A one-dimensional cluster A₅B with contact forces

The real line holds five bosons A of mass 5 and one particle B of mass 2. H = Σpᵢ²/2mᵢ + Σgᵢⱼδ(xᵢ − xⱼ) over 15 pairs (ħ = 1), where g(AA) = −1 and g(AB) = −2. Is A₅B stable, and where is the bottom E of its spectrum?

Decimal bounds, including those on the margin of stability, are rounded outwards (lower ones down, upper ones up). Percentages come from the printed bounds.

A pair of reduced mass μ has the cusp exp(−κ|x|), with κ = −μg: κ(AA) = 1 × 5/2 = 5/2 and κ(AB) = 2 × 10/7 = 20/7. So A₂ is bound at −½ × 5/2 × 1 = −5/4 and AB is bound at −½ × 20/7 × 2 = −20/7.

Hall–Post: the internal kinetic energy is the sum of the pairs' relative ones with weights (mᵢ + mⱼ)/27, and each weight divides that pair's energy. That gives E ≥ −10 × (5/4)/(10/27) − 5 × (20/7)/(7/27) = −17415/196 ≥ −88.8521.

Barta: E is at least the least Hψ/ψ of any positive ψ. The product ψ of the 15 cusps cancels every δ, and decays in each gap at the rate a = Σκ of the pairs spanning it. With vᵢ = −∂ᵢ ln ψ/mᵢ, the three orderings up to reflection have
ordering | a | v | Hψ/ψ = −Σ½mv² | probability
AAAAAB | 90/7, 145/7, 165/7, 150/7, 100/7 | −18/7, −11/7, −4/7, 3/7, 10/7, 50/7 | −810/49 − 605/98 − 40/49 − 45/98 − 250/49 − 2500/49 = −3925/49 | 261/851
AAAABA | 90/7, 145/7, 165/7, 150/7, 90/7 | −18/7, −11/7, −4/7, 3/7, 30/7, 18/7 | −810/49 − 605/98 − 40/49 − 45/98 − 900/49 − 810/49 = −2885/49 | 290/851
AAABAA | 90/7, 145/7, 165/7, 145/7, 90/7 | −18/7, −11/7, −4/7, 10/7, 11/7, 18/7 | −810/49 − 605/98 − 40/49 − 100/49 − 605/98 − 810/49 = −2365/49 | 300/851
The least value, in AAAAAB, proves E ≥ −3925/49 ≥ −80.1021. The probabilities go as 1/Πa, and averaging gives E ≤ −9925/161 ≤ −61.6459.

The v need not be a gradient. Squaring ∂ᵢ + mᵢvᵢ proves E ≥ −max Σ½mv² whenever the separation speeds of two neighbours, before and after their exchange, add up to at least −2g: 2 for AA and 4 for AB. The optimum rounds to this, with v reversed and negated in mirror images.
ordering | v | Σ½mv²
AAAAAB | −2.47, −1.47, −0.47, 0.53, 1.53, 5.94 | 63.04485
AAAABA | −2.65, −1.65, −0.65, 0.35, 3.56, 3.15 | 63.20485
AAABAA | −2.81, −1.81, −0.81, 1.19, 1.98, 2.98 | 62.98885
In AAAAAB, for instance, AA has 2 × 1 = 2 and AB has 4.41 − 0.41 = 4 with AAAABA. Hence E ≥ −63.20485.

For an upper bound, let the rate in a gap depend freely on the two groups that it separates: a = 13.8 for A–A₄B, 12.3 for B–A₅, 21.9 for A₂–A₃B, 21.1 for AB–A₄ and 24.3 for A₃–A₂B.
ordering | probability | v | Σ½mv² | contacts Σga
AAAAAB | 0.3636 | −2.76, −1.62, −0.48, 0.64, 1.76, 6.15 | 72.77 | −13.8 − 21.9 − 24.3 − 21.1 − 24.6 = −105.7
AAAABA | 0.3241 | −2.76, −1.62, −0.48, 0.64, 3.65, 2.76 | 59.57 | −13.8 − 21.9 − 24.3 − 42.2 − 27.6 = −129.8
AAABAA | 0.3123 | −2.76, −1.62, −0.48, 1.2, 1.62, 2.76 | 53.23 | −13.8 − 21.9 − 48.6 − 43.8 − 13.8 = −141.9
The unrounded entries give E ≤ −62.4249, and sums of 3, 8 and 24 such functions, which lack in–out correlation between identical particles, give −62.4476, −62.4877 and −62.5084 (1.1 s).

Against E ≤ −62.5084, relative gaps are 42% for Hall–Post, 28% for Barta and 0.91% for the unrounded v, whose bound is −63.0780 (20 ms). Uncertified, the optimum's multipliers (and the trial state) give probability 0.408 (0.368) to AAAAAB, 0.308 (0.323) to AAAABA and 0.284 (0.309) to AAABAA, while ⟨δ⟩ is 6.32 (6.41) for AA and 6.30 (6.08) for AB.

The same bound on the fragments gives thresholds of at least −38.2806 for A + A₄B, −25 for B + A₅, at least −22.0540 for A₂ + A₃B, −215/14 for AB + A₄ and at least −14.4060 for A₃ + A₂B. So A₅B is stable, by at least 24.2278, or about 39% of |E|.